Ground-state bootstrap of coupled anharmonic modes

On the whole of ℝ³, with ħ = 1, H = ½(p_x² + p_y² + p_z²) + V and
  V = 0.5x² + 0.5x⁴ − 0.5y² + 0.1y⁴ + 0.5z² + z⁴ − 0.5x²z² − 0.5xyz − 0.5xyz².
Bound the ground energy E₀ on both sides.

Bounds, including derived ones, are rounded outwards (lower ones down, upper ones up). Widths and growth factors come from the printed numbers.

The ground state is invariant under (x, y) → (−x, −y). The partial derivatives of V are
  V_x = 2x³ − xz² − 0.5yz² − 0.5yz + x
  V_y = −0.5xz² + 0.4y³ − 0.5xz − y
  V_z = −x²z − xyz + 4z³ − 0.5xy + z
Stationarity, ⟨[H, O]⟩ = 0, gives
  O = xp_x: ⟨p_x²⟩ = 2⟨x⁴⟩ − ⟨x²z²⟩ − 0.5⟨xyz²⟩ − 0.5⟨xyz⟩ + ⟨x²⟩
  O = yp_y: ⟨p_y²⟩ = −0.5⟨xyz²⟩ + 0.4⟨y⁴⟩ − 0.5⟨xyz⟩ − ⟨y²⟩
  O = zp_z: ⟨p_z²⟩ = −⟨x²z²⟩ − ⟨xyz²⟩ + 4⟨z⁴⟩ − 0.5⟨xyz⟩ + ⟨z²⟩
  O = p_z: −⟨x²z⟩ − ⟨xyz⟩ + 4⟨z³⟩ − 0.5⟨xy⟩ + ⟨z⟩ = 0
  O = xp_y − yp_x: −2⟨x³y⟩ − 0.5⟨x²z²⟩ + 0.4⟨xy³⟩ + ⟨xyz²⟩ + 0.5⟨y²z²⟩ − 0.5⟨x²z⟩ + 0.5⟨y²z⟩ − 2⟨xy⟩ = 0
So E₀ = ⟨ε⟩, with ε = 1.5x⁴ − 1.5x²z² − 1.5xyz² + 0.3y⁴ + 3z⁴ − 1.25xyz + x² − y² + z².

Every state has ⟨O†O⟩ ≥ 0, and the ground state also has ⟨O†[H, O]⟩ ≥ 0, as O cannot lower its energy. For O = ∂_x + W, with a polynomial W, these are ⟨P⟩ ≥ 0 and ⟨N⟩ ≥ 0, where
  P = xV_x + W² − W_x, N = ½V_xx − 2WV_x + 0.5|∇W|², and likewise in the other variables.

From below:
  O = ∂_x + 1.1x − 0.1y + 0.4xz − 0.3yz: P₁ = 2x⁴ − 0.84x²z² − 0.74xyz² + 0.09y²z² + 0.88x²z − 1.24xyz + 0.06y²z + 2.21x² − 0.22xy + 0.01y² − 0.4z − 1.1
  O = ∂_y − 0.1x + 0.2y − 0.3xz + 0.1yz: P₂ = 0.09x²z² − 0.56xyz² + 0.4y⁴ + 0.01y²z² + 0.06x²z − 0.64xyz + 0.04y²z + 0.01x² − 0.04xy − 0.96y² − 0.1z − 0.2
  O = ∂_z + 0.2 + 1.3z − 0.4x² − 0.1xy + 0.1z²: P₃ = 0.16x⁴ + 0.08x³y + 0.01x²y² − 1.08x²z² − 1.02xyz² + 4.01z⁴ − 1.04x²z − 0.76xyz + 0.26z³ − 0.16x² − 0.04xy + 2.73z² + 0.32z − 1.26
  ε − 0.5P₁ − 0.5P₂ − 0.5P₃ = 0.42x⁴ − 0.04x³y − 0.005x²y² − 0.585x²z² − 0.34xyz² + 0.1y⁴ − 0.05y²z² + 0.995z⁴ + 0.05x²z + 0.07xyz − 0.05y²z − 0.13z³ − 0.03x² + 0.15xy − 0.525y² − 0.365z² + 0.09z + 1.28
This equals 0.35 + vᵀGv, where the positive pivots of G's Gaussian elimination show that it is a sum of squares:
  v = (z², y², xy, x², z, 1), G = [0.995, −0.025, −0.17, −0.2925, −0.065, −0.22; −0.025, 0.1, 0, −0.029, −0.025, −0.2625; −0.17, 0, 0.053, −0.02, 0.035, 0.075; −0.2925, −0.029, −0.02, 0.42, 0.025, −0.015; −0.065, −0.025, 0.035, 0.025, 0.075, 0.045; −0.22, −0.2625, 0.075, −0.015, 0.045, 0.93], pivots ≈ 1.0, 0.099, 0.024, 0.11, 0.0022, 0.025
Hence E₀ ≥ 0.35.

From above:
  O = ∂_x + 2.8x + 0.2y: N₄ = −11.2x⁴ − 0.8x³y + 5.6x²z² + 3.2xyz² + 0.2y²z² + 2.8xyz + 0.2y²z − 2.6x² − 0.4xy − 0.5z² + 4.44
  O = ∂_y + 0.2x + 1.7y: N₅ = 0.2x²z² − 0.16xy³ + 1.7xyz² − 1.36y⁴ + 0.2x²z + 1.7xyz + 0.4xy + 4y² + 0.965
  O = ∂_z + 3.4z: N₆ = 6.8x²z² + 6.8xyz² − 27.2z⁴ + 3.4xyz − 0.5x² − 0.5xy − 0.8z² + 6.28
  −ε − 0.18N₄ − 0.23N₅ − 0.15N₆ + 0.1V_z = 0.516x⁴ + 0.144x³y − 0.574x²z² + 0.0368xy³ − 0.487xyz² + 0.0128y⁴ − 0.036y²z² + 1.08z⁴ − 0.146x²z − 0.255xyz − 0.036y²z + 0.4z³ − 0.457x² + 0.005xy + 0.08y² − 0.79z² + 0.1z − 1.96315
This equals −2.66 + Σ vᵀGv:
  v = (z², y², xy, x², z, 1), G = [1.08, −0.0285, −0.2435, −0.287, 0.2, −0.46; −0.0285, 0.0128, 0.0184, −0.055, −0.018, 0.04; −0.2435, 0.0184, 0.11, 0.072, −0.1115, 0.0025; −0.287, −0.055, 0.072, 0.516, −0.073, −0.236; 0.2, −0.018, −0.1115, −0.073, 0.13, 0.05; −0.46, 0.04, 0.0025, −0.236, 0.05, 0.69685], pivots ≈ 1.1, 0.012, 0.043, 0.0030, 0.013, 0.037
  v = (yz, x), G = [0.021, −0.016; −0.016, 0.015], pivots ≈ 0.021, 0.0028
Hence E₀ ≤ 2.66.

Give weight 1 to x, y and z and weight 2 to each momentum. Both conditions, for all O up to a total weight, and stationarity, for products of two such O, form a semidefinite program in the moments. Its least and greatest ⟨H⟩ bound E₀, and its duals are checked exactly. The width between the bounds is relative to the zero-point energy, E₀ − min V ≈ 1.91.

constraints | free moments | lower | upper | width | seconds
⟨V⟩ with position moments only | 18 | −0.6251 | none | — | 0.02
weight 2, without ⟨O†[H, O]⟩ ≥ 0 | 16 | 0.45 | none | — | 0.04
weight 2 (13 operators) | 24 | 0.45 | 2.39 | 1.0 | 0.06
weight 3 (32 operators) | 68 | 1.251 | 1.46 | 0.11 | 0.4
weight 4 (71 operators) | 135 | 1.28464 | 1.349 | 0.034 | 5
weight 5 (140 operators) | 274 | 1.285330 | 1.2889 | 0.0019 | 61

Trial states give E₀ ≤ 1.306 (Hartree product) and E₀ ≤ 1.285346 (24 oscillator states a variable). The bootstrap's upper bound passes the first at weight 5.

With constraints left out at weight 3, each bound's distance from the opposite end of the best interval, [1.285330, 1.285346], grows by the factor in brackets:

restriction | lower | upper
momenta appear in no product | 1.234 (×1.5) | 2.21 (×5.3)
no O above weight 2 mixes variables | 1.12 (×4.8) | 1.56 (×1.6)
⟨O†O⟩ only without momenta | −0.44 (×50) | 2.06 (×4.4)
⟨O†O⟩ only to weight 2 | 0.45 (×24) | 2.23 (×5.4)

The same constraints bound other means. The further columns are uncertified.

mean of | certified at weight 3 | a loose optimum at weight 2, without ⟨O†[H, O]⟩ ≥ 0 | Hartree product state
z | [0.001, 0.060] | 0.030 | 0 within 10⁻⁴
x² | [0.315, 0.364] | 0.5079 | 0.32
y² | [1.0, 2.2] | 2.85 | 1.47
z² | [0.261, 0.301] | 0.41 | 0.27
xy | [0.02, 0.20] | 0.23 | 0 within 10⁻⁴
y²z² | [0.28, 0.74] | 1.23 | 0.39
x²z² | [0.088, 0.147] | 0.28 | 0.085
x⁴ | [0.290, 0.368] | 0.3204 | 0.28
p_x² | [0.787, 0.830] | 0.55 | 0.79

The loose optimum has ⟨x⁴⟩/⟨x²⟩² = 1.24, while the true ratio is in [2.1, 3.8]. The covariance of x and y is in [0.02, 0.20], so they are correlated. The harmonic approximation min V + ½Σω, with min V ≈ −0.625 and ω ≈ 0.46, 1.34, 1.41, gives 0.98, which is provably too low.